Exactly solvable pieces for the spin-1 Heisenberg model on the square-octagon lattice, J = (1, 2/3)

Spins 1 sit on the infinite square-octagon lattice (4.8²). Its 2D cell has four sites (A1 to A4), and A4(0,−1) is A4 shifted by (0,−1) cells. Each cell's six bonds form two symmetry classes:
class 1, J₁ = 1: A1–A2, A1–A3, A2–A4, A3–A4 (making squares)
class 2, J₂ = 2/3: A1–A4(0,−1), A2–A3(1,0) (making dimers)
H = Σ J Sᵢ·Sⱼ counts each bond once, with ħ = 1. Bound the ground-state energy per site, e.

Decimal bounds are rounded outwards (lower ones down, upper ones up). Gaps and percentages come from the printed numbers.

Let cₖ be the mean of ⟨S·S⟩ over class k. The classes have 1 and 1/2 bonds per site, so e = c₁ + (1/3)c₂. An operator inequality on a small piece, averaged over its symmetry copies, constrains c₁ and c₂ in any state. Minimizing e under such constraints gives a lower bound. A piece's sites are numbered as listed, and a sum of spins shares its letter with its quantum number.

Single bonds allow −2 ≤ c₁, c₂ ≤ 1, so e ≥ −8/3, with the optimum c = (−2, −2).

Stars.
(a) On the two-arm star {A1, A2, A3}, K = S₂+S₃ and T = S₁+K give S₁·K = (1/2)T(T+1) − (1/2)K(K+1) − 1, with minimum −3 at (K, T) = (2, 1) (next −2 at (1, 0), then −1 at (1, 1) and (2, 2)). Its two bonds of class 1 give 2c₁ ≥ −3, which the last optimum's −4 violates.
(b) On the three-arm star {A1, A2, A3, A4(0,−1)}, K = S₂+S₃+S₄ and T = S₁+K give S₁·K = (1/2)T(T+1) − (1/2)K(K+1) − 1, with minimum −4 at (K, T) = (3, 2) (next −3 at (2, 1), then −2 at (1, 0)). Its bonds 1–2, 1–3 (class 1) and 1–4 (class 2) give 2c₁ + c₂ ≥ −4, which the last optimum's −6 violates.
By (a) and (b), e = (1/6)(2c₁) + (1/3)(2c₁ + c₂) ≥ −1/2 − 4/3 = −11/6, now at c = (−3/2, −1).

Complete multipartite pieces.
(c) On the square {A1, A4, A2, A3} (opposite corners first), K = S₁+S₂, L = S₃+S₄ and T = K+L give K·L = (1/2)T(T+1) − (1/2)L(L+1) − (1/2)K(K+1), with minimum −6 at (K, L, T) = (2, 2, 0) (next −5 at (2, 2, 1)). Its four bonds of class 1 give 4c₁ ≥ −6, which the last optimum's −6 just meets.
They gain nothing, as c = (−3/2, −1) still satisfies the one inequality kept for these pieces.

Trial states give upper bounds.
Put A2 and A3 down and A1 and A4 up, reversing with each step along the first or second axis. Then 4 of 4 and 2 of 2 bonds are antiparallel, so c = (−1, −1) and e ≤ −4/3 < −1.3333.
On each antiparallel bond, with i up and j down, now apply exp(−2iθ SˣᵢSʸⱼ), and write s = sin θ, u = cos θ. These gates commute, and a partner of spin S shortens a site's mean spin by u^(2S). Summing 2S over a site's partners gives m = 6. With g = uᵐ⁻¹, a gated bond's ⟨S·S⟩ is multiplied by gᵢgⱼ + s(gᵢ + gⱼ):
  c₁ = −u¹⁰ − 2su⁵
  c₂ = −u¹⁰ − 2su⁵
At s = 0.18, c ≈ (−1.1797, −1.1797) and e ≤ −1.5729.
Or isolate the square {A1, A4, A2, A3}, repeated in every cell. Rotation-averaged ground states make all other bonds vanish. On {A1, A4, A2, A3}, the levels are those of (c). So e ≤ (−6)/4 = −3/2 = −1.5.

Each row keeps the pieces above it, except in the last column. Gaps run from the exact fractions above to the −1.5729 of the gated state, relative to its magnitude.
pieces added | inequalities kept for these pieces (the strongest for each left side) | e ≥ | gap | e ≥ from these and single bonds
single bonds | 4 | −2.6667 | 70% | −2.6667
stars | 3 | −1.8334 | 17% | −1.8334
complete multipartite pieces | 1 | −1.8334 | 17% | −2.1667
The last column also rests on:
  for complete multipartite pieces, e = (1/3)c₂ + (1/4)(4c₁) ≥ −2/3 − 3/2 = −13/6
Of the inequalities kept in all rows together, one isn't printed above, as no bound in the table needs it.

So −1.8334 ≤ e ≤ −1.5729. The gated state leaves slack 0.6406 in (a) and 0.4609 in (b). Multiplied by 1/6 and 1/3, that is 41% and 59% of the gap of 0.2605. With e ≤ −1.5729, the inequalities above force −1.500 ≤ c₁ ≤ −0.906; c₂ ≤ −0.218.

Varying J₂ alone needs no new inequality. The bound is then a broken line:
J₂ | optimal c | e ≥
0 to 1 | (−3/2, −1) | −3/2 − (1/2)J₂
1 to 2 | (−1, −2) | −1 − J₂